The spatial extent of vinylene carbonate from density matrices under an energy cap

Vinylene carbonate, C₃H₂O₃, is the planar ring O–C(O)–O–CH–CH, numbered 1 to 5 in that order, with O6 on C2. The ring atoms lie on a circle in the yz plane, with z pointing from its centre to C2 and numbers increasing from +z towards +y, and outside bonds are radial. Its bonds, and their symmetric copies, are O1–C2 = 1.37, O3–C4 = 1.36, C4–C5 = 1.35, C2–O6 = 1.19 and C–H = 1.09 Å. Ĥ is the Coulomb Hamiltonian of 8 π electrons (36 more are frozen) in 6 orbitals: π₁² π₂² π₃² π₄² of Hartree–Fock (RHF) in cc-pVDZ, and the 2 virtual π combinations closest to the STO-3G space. Its rounded integrals define a finite-basis problem, not the continuum one. Energies are in mEh, with totals counted from E(RHF) = −339.356 Eh. The Fock levels are π₁ −727 (28% each on O1 and O3), π₂ −592 (46% each on O1 and O3), π₃ −533 (57% on O6), π₄ −362 (33% each on C4 and C5), π₅ 250 (46% each on C4 and C5) and π₆ 259 (60% on C2). Percentages are uncertified weights of orbitals on atoms and, below, of vectors in excitations i → a of the RHF determinant (only the largest are listed).

ψ is the lowest of 57 ¹A₁ states (in C₂v), and A is the spatial extent, Σr² over the 8 active electrons, about the centre of nuclear charge (in a₀²). Operators are projected on these states. Enclose ⟨A⟩ in ψ by semidefinite programs over the 204 elements of the one- and two-electron density matrices, given the electron number N, the spin S and an upper bound U on the energy. Bounds are rounded outwards. Widths are taken from the printed bounds; other table entries, intermediate steps and diagnostics use unrounded values.

The one-electron matrix of A has the rounded eigenvalues 4.98, 6.14, 6.27, 10.58, 11.57, 15.57. Filling the unrounded ones from either end with 4 pairs gives A₋ = 55.9 ≤ A ≤ A₊ = 88. Shell by shell, RHF gives 2×6.929 (π₁) + 2×6.588 (π₂) + 2×12.485 (π₃) + 2×11.256 (π₄) ≈ 74.5. Every state has ⟨O†O⟩ ≥ 0 for O ~ aa (D), a†a† (Q) and a†a (G), and ⟨O†O + OO†⟩ ≥ 0 for aaa (T1) and a†aa (T2). For O ~ a†a that keep its spin and spatial symmetry, the eigenstate ψ also obeys 7 Brillouin equations ⟨[Ĥ, O]⟩ = 0 (B) and, being the lowest, stability, ⟨[O†, [Ĥ, O]]⟩ ≥ 0 (St). So ⟨A⟩ lies between the extremes of A over all density matrices that pass these tests and have ⟨Ĥ⟩ ≤ U; no gap is needed. With U = −49.69, from full CI, verified dual solutions give these intervals, whose widths are in units of 0.677, the distance from RHF's 74.515 to the uncertified true 73.838:
conditions | largest block | seconds | energy ≥ | ⟨A⟩ | width
D and occupations ≤ 2 | 13 | 0.29 | −2813 | [55.9, 88.0] | 47
DQ | 13 | 0.33 | −67 | [71.8, 76.0] | 6.2
DQG | 20 | 0.53 | −51.0 | [73.2, 74.5] | 1.9
DQG + B | 20 | 0.66 | −51.0 | [73.59, 74.09] | 0.74
DQG + T1 + T2 | 112 | 8.2 | −49.716 | [73.75, 73.92] | 0.25
DQG + T1 + T2 + B | 112 | 8.0 | −49.716 | [73.803, 73.872] | 0.10

B removes 62% of the DQG width. It cannot raise the energy bound, since the relaxed set is closed under orbital rotations. T1 and T2 take the distance from that bound to U from 1.31 to 0.026, for which a square-root law predicts a width of 1.3×√(0.026/1.31) ≈ 0.18; it is 0.17. Keeping occupations between 0 and 2, DQG + B gives [73.56, 74.13] without D, [72.8, 74.6] without Q and [72.9, 74.8] without G.

On states of this N and S, with the squares O†O sorted by O's spin, the DQG certificates read, with rounded multipliers, A − 73.2 ⪰ 0.224(U − Ĥ) + squares, whose mean in ψ includes 48% from singlet G, 25% from singlet Q and 10% from triplet G; and 74.5 − A ⪰ 0.219(U − Ĥ) + squares, whose mean in ψ includes 48% from singlet G, 24% from singlet Q and 13% from triplet G. DQG's extreme one-electron density matrices (uncertified) differ most in:
element | of A | at the minimum | in ψ | at the maximum
π₃–π₆ | 3.88 | −0.086 | −0.036 | 0.014
π₄–π₆ | 1.02 | −0.033 | −0.020 | 0.007
π₂–π₅ | 1.12 | −0.007 | 0.003 | 0.023
π₁–π₆ | 1.58 | −0.043 | −0.028 | −0.015
The minimum has |⟨[Ĥ, O]⟩| = 70 for the rotation of π₃ into π₆, and a violated doublet T2 condition, led by a†(π₆) a(π₅) a(π₄). The maximum has |⟨[Ĥ, O]⟩| = 68 for the rotation of π₃ into π₆, and a violated doublet T2 condition, led by a†(π₆) a(π₅) a(π₄).

Looser caps give these intervals, beside the extremes over genuine states under the same cap:
cap U | all ¹A₁ states (uncertified) | DQG | DQG + B | DQG + B + St
none | – | [55.9, 88.0] | [59.1, 85.4] | [65.3, 79.7]
0 (RHF) | [70.3, 77.2] | [70.2, 77.3] | [71.8, 75.1] | [71.8, 75.0]
−48.3 (CISD) | [73.2, 74.4] | [73.0, 74.7] | [73.47, 74.19] | [73.47, 74.19]
−49.69 (full CI) | [73.78, 73.89] | [73.2, 74.5] | [73.59, 74.09] | [73.59, 74.09]

Under the RHF and CISD caps, DQG + B gives a narrower interval than perfect knowledge of which density matrices belong to states would. With no cap, B and St leave 45% of DQG's interval, and B alone 82%. The RHF value, 74.5148, is first excluded by DQG, and DQG + T1 + T2 + B proves that correlation in this space lowers ⟨A⟩ by 0.642 to 0.712 a₀².